Certifying the spin gap of a C₁₄H₁₄ dication with one hexagon in the Hubbard model

The neutral parent is C₁₄H₁₄, with the SMILES [CH2]C(=C)C=Cc1ccc(C=C)c([CH2])c1. Its 14 carbons, numbered in that order, have one π orbital each, and the 14 bonds are 1–2–3, 4–5–…–11, 12–13, 2–4, 6–14, 9–12 and 12–14. The Hamiltonian is H = −t Σ hᵢⱼ + U Σ nᵢ↑nᵢ↓, where hᵢⱼ = Σσ (c†ᵢσ cⱼσ + h.c.) hops along a bond. Here t = 1 and U = 2, so energies are in units of t.

For 12 π electrons in this finite lattice model, E(M) is the lowest energy with Sᶻ = M, that is, with total spin at least M. Is the ground state a singlet, and by what margin?

Bounds are rounded outwards (lower ones down, upper ones up). Gaps and ratios come from the rounded numbers.

The Hückel levels are ±2.291, ±1.909, ±1.559, ±1.251, ±0.923, ±0.508 and 0 (twice), so 12 free electrons close a shell below a gap of 0.508.

Free electrons have −16.88 at M = 0 and −16.37 at M = 1. With the interaction, matrix-product states of bond dimension 200 give E(0) ≤ −12.520 and E(1) ≤ −12.385.

The trial states suggest Δ = E(1) − E(0) ≈ 0.135, but a positive lower bound on Δ needs a lower bound on E(1) above −12.520. We minimize ⟨H⟩ over moments for which ⟨A†B⟩ is a positive semidefinite matrix, and verify the dual solution in interval arithmetic. The sector enters as ⟨A†Z⟩ = 0 for Z = Σnᵢ − 12 and, for M = 1, the total Sᶻ − 1. Moments are averaged over the symmetry (1↔3). Rung 0 draws A and B from 1, cᵢσ, nᵢ, nᵢ↑nᵢ↓, cᵢ↑cᵢ↓ and the spins Sᵢ, and each later rung adds a family, all together with adjoints, spin-rotated images and i ↔ j.

rung | added | moments | seconds | E(0) ≥ | E(1) ≥ | Δ ≥ | Δ ≤
0 | – | 578 and 1063 | 1.8 | −16.883 | −16.375 | −3.855 | 4.498
1 | nᵢ↓cᵢ↑ on the 14 atoms | 814 and 1535 | 3.6 | −13.294 | −13.078 | −0.558 | 0.909
2 | Sᶻᵢcⱼ↑ + S⁻ᵢcⱼ↓ on the 14 bonds | 1689 and 3334 | 26 | −12.851 | −12.703 | −0.183 | 0.466

No rung proves Δ > 0: the last leaves 0.318 between the bounds on E(1), which is 2.4 times the expected gap. The differences of each rung's two lower bounds, 0.216 and 0.148 from rung 1 on, are only estimates. At rung 1, a rotation-invariant mixture with only ⟨S²⟩ ≥ 2 has 814 moments and gives E(1) ≥ −13.294, a loss of 0.216.

Some uncertified moments at rung 2, beside the symmetry-averaged trial states', are:

moment | M = 0, optimum | M = 0, trial | M = 1, optimum | M = 1, trial
⟨Sᶻ₁⟩ | 0.000 | 0.000 | 0.241 | 0.334
⟨Sᶻ₂⟩ | 0.000 | 0.000 | −0.017 | −0.049
⟨Sᶻ₄⟩ | 0.000 | 0.000 | 0.093 | 0.118
⟨Sᶻ₅⟩ | 0.000 | 0.000 | 0.057 | 0.067
⟨Sᶻ₆⟩ | 0.000 | 0.000 | 0.026 | 0.015
⟨Sᶻ₇⟩ | 0.000 | 0.000 | 0.019 | 0.003
⟨Sᶻ₈⟩ | 0.000 | 0.000 | 0.034 | 0.006
⟨Sᶻ₉⟩ | 0.000 | 0.000 | 0.033 | 0.022
⟨h₁₂⟩ | 1.173 | 1.188 | 1.112 | 1.086
⟨h₂₄⟩ | 0.868 | 0.811 | 0.953 | 0.982
⟨h₄₅⟩ | 1.367 | 1.526 | 1.254 | 1.216
⟨h₅₆⟩ | 0.964 | 0.816 | 1.004 | 1.028
⟨h₆₇⟩ | 0.997 | 1.013 | 0.993 | 0.943
⟨h₆,₁₄⟩ | 1.123 | 1.277 | 1.058 | 1.112
⟨h₇₈⟩ | 1.297 | 1.304 | 1.287 | 1.349
⟨h₈₉⟩ | 1.096 | 1.168 | 1.065 | 1.097